Building the Kantorovich potential of four electrons on 11 sites of a square lattice

A finite lattice model has four electrons, at most one per site. The sites are A (1,0), B (2,0), C (1,1), D (2,1), E (0,2), F (1,2), G (2,2), H (0,3), J (1,3), K (2,3), L (1,4):

    A B
    C D
  E F G
  H J K
    L

The Coulomb pair energy 36/r is rounded to w = 36, 25, 18, 16, 13, 12, 11, 10, 9, 9 at squared distances r² = 1, 2, 4, 5, 8, 9, 10, 13, 16, 17. The mean occupations are ρ = A 0.45, B 0.3, C 0.95, D 0.45, E 0.3, F 0.45, G 0.3, H 0.2, J 0.2, K 0.2, L 0.2. A plan is a mixture of configurations (lists of occupied sites) with these means, and V is the least mean repulsion of any plan. No quantum state with these occupations has less.

The pair energies are
   B  C  D  E  F  G  H  J  K  L
A 36 36 25 16 18 16 11 12 11  9
B    25 36 13 16 18 10 11 12  9
C       36 25 36 25 16 18 16 12
D          16 25 36 13 16 18 11
E             36 18 36 25 16 16
F                36 25 36 25 18
G                   16 25 36 16
H                      36 18 25
J                         36 36
K                            25

Given any potential u on the sites, call a configuration's repulsion minus its sum of u its net energy. If c is the lowest of the 330 net energies, averaging gives V ≥ c + Σ u_i ρ_i. Start from u = 0. The lowest configuration is BEGL, so V ≥ c = 13 + 18 + 9 + 18 + 16 + 16 = 90.

If every lowest configuration has at most k electrons in a set S, but ρ(S) > k, raising u on S by δ gains δ(ρ(S) − k), until a fuller configuration ties. Each step scans many sets for an S with a large gain. It lists the configurations that are lowest, then one that ties with them soonest and its present net energy. A site written twice counts double, and is raised by 2δ.
1. S = CDFGJ has ρ = 2.35 but gets 1 from BEGL. BCGL has 2 there, at 105, so δ = 15. Now u = (0, 0, 15, 15, 0, 15, 15, 0, 15, 0, 0), c = 75, V ≥ 110.25.
2. S = CEFK has ρ = 1.9 but gets 1 from BCGL, BEGL. BCHK has 2 there, at 97 − 15 = 82, so δ = 7. Now u = (0, 0, 22, 15, 7, 22, 15, 0, 15, 7, 0), c = 68, V ≥ 116.55.
3. S = ACEFH has ρ = 2.35 but gets at most 2 from BCGL, BCHK, BEGL, CEGL. ACHK has 3 there, at 108 − 22 − 7 = 79, so δ = 11. Now u = (11, 0, 33, 15, 18, 33, 15, 11, 15, 7, 0), c = 46, V ≥ 120.4.
4. S = ABCD has ρ = 2.15 but gets at most 2 from ACHK, AFHK, BCHK, CEGL. ACDH has 3 there, at 137 − 11 − 33 − 15 − 11 = 67, so δ = 21. Now u = (32, 21, 54, 36, 18, 33, 15, 11, 15, 7, 0), c = 4, V ≥ 123.55.
5. S = CEFG has ρ = 2 but gets 1 from ACDH, ACHK, BCHK. BCEK has 2 there, at 107 − 21 − 54 − 18 − 7 = 7, so δ = 3. Now u = (32, 21, 57, 36, 21, 36, 18, 11, 15, 7, 0), c = 1, V ≥ 126.55.
6. S = CDFGK has ρ = 2.35 but gets at most 2 from ACDH, ACHK, BCEK, BCEL, BCHK. CDEK has 3 there, at 127 − 57 − 36 − 21 − 7 = 6, so δ = 5. Now u = (32, 21, 62, 41, 21, 41, 23, 11, 15, 12, 0), c = −9, V ≥ 128.3.
7. S = EFGJ has ρ = 1.25 but gets at most 1 from ACDH, ACHK, BCEK, BCHK, CDEK, CDHK. BCEG has 2 there, at 124 − 21 − 62 − 21 − 23 = −3, so δ = 6. Now u = (32, 21, 62, 41, 27, 47, 29, 11, 21, 12, 0), c = −15, V ≥ 129.8.
8. S = ACF has ρ = 1.85 but gets 1 from BCEG, BCEK, CDEJ, CDEK. ACEG has 2 there, at 136 − 32 − 62 − 27 − 29 = −14, so δ = 1. Now u = (33, 21, 63, 41, 27, 48, 29, 11, 21, 12, 0), c = −16, V ≥ 130.65.
9. S = CDFG has ρ = 2.15 but gets at most 2 from ACEG, ACGH, ADFH, ADFL, BCEG, BCEK, BCFL, CDEJ, CDEK. CDFL has 3 there, at 138 − 63 − 41 − 48 = −14, so δ = 2. Now u = (33, 21, 65, 43, 27, 50, 31, 11, 21, 12, 0), c = −20, V ≥ 130.95.
10. S = FGJK has ρ = 1.15 but gets 1 from ACEG, ACGH, ADFH, ADFL, BCEG, BCFL, CDEJ, CDEK, CDFL. ACFK has 2 there, at 142 − 33 − 65 − 50 − 12 = −18, so δ = 2. Now u = (33, 21, 65, 43, 27, 52, 33, 11, 23, 14, 0), c = −22, V ≥ 131.25.
11. S = ABCD has ρ = 2.15 but gets 2 from ACEG, ACFK, ACGH, ACGJ, ADFH, ADFL, BCEG, BCFK, BCFL, CDEJ, CDEK, CDFL. ACDJ has 3 there, at 143 − 33 − 65 − 43 − 23 = −21, so δ = 1. Now u = (34, 22, 66, 44, 27, 52, 33, 11, 23, 14, 0), c = −24, V ≥ 131.4.
12. S = ABCCDEFH has ρ = 4.05 but gets at most 4 from ACDJ, ACEG, ACFK, ACGH, ACGJ, ADFH, ADFL, BCEG, BCFK, BCFL, CDEJ, CDEK, CDFL. BCFH has 5 there, at 128 − 22 − 66 − 52 − 11 = −23, so δ = 1. Now u = (35, 23, 68, 45, 28, 53, 33, 12, 23, 14, 0), c = −28, V ≥ 131.45.

The lowest configurations can now be mixed into ρ, and such a plan attains the bound:
probability | configuration | repulsion | sum of u
0.2 | BCEG | 25 + 13 + 18 + 25 + 25 + 18 = 124 | 152
0.15 | ACDJ | 36 + 25 + 12 + 36 + 18 + 16 = 143 | 171
0.15 | ACFK | 36 + 18 + 11 + 36 + 16 + 25 = 142 | 170
0.15 | CDFL | 36 + 36 + 12 + 25 + 11 + 18 = 138 | 166
0.1 | ACGH | 36 + 16 + 11 + 25 + 16 + 16 = 120 | 148
0.05 | ADFH | 25 + 18 + 11 + 25 + 13 + 25 = 117 | 145
0.05 | BCFH | 25 + 16 + 10 + 36 + 16 + 25 = 128 | 156
0.05 | BCFL | 25 + 16 + 9 + 36 + 12 + 18 = 116 | 144
0.05 | CDEJ | 36 + 25 + 18 + 16 + 16 + 25 = 136 | 164
0.05 | CDEK | 36 + 25 + 16 + 16 + 18 + 16 = 127 | 155
Hence V = 0.2·124 + 0.15·143 + 0.15·142 + 0.15·138 + 0.1·120 + 0.05·117 + 0.05·128 + 0.05·116 + 0.05·136 + 0.05·127 = 131.45, which is 38.17 below the mean field, Σ_{i<j} w_ij ρ_i ρ_j ≈ 169.62. Relative to that 38.17, the gap was 109% initially, 29% after step 3, 8.3% after step 6, 1.3% after step 9 and 0.13% after step 11.

A state with this density exceeds V by its mean net energy above c. The next configurations are ACFL (1 above), ACGJ (1 above), ADFL (1 above), CDFH (1 above), ACFH (2 above) and BCEK (2 above), which ties with one other. So any state with this density, quantum or classical, whose repulsion is at most 131.55 has at least 90% of its probability on the twelve lowest ones.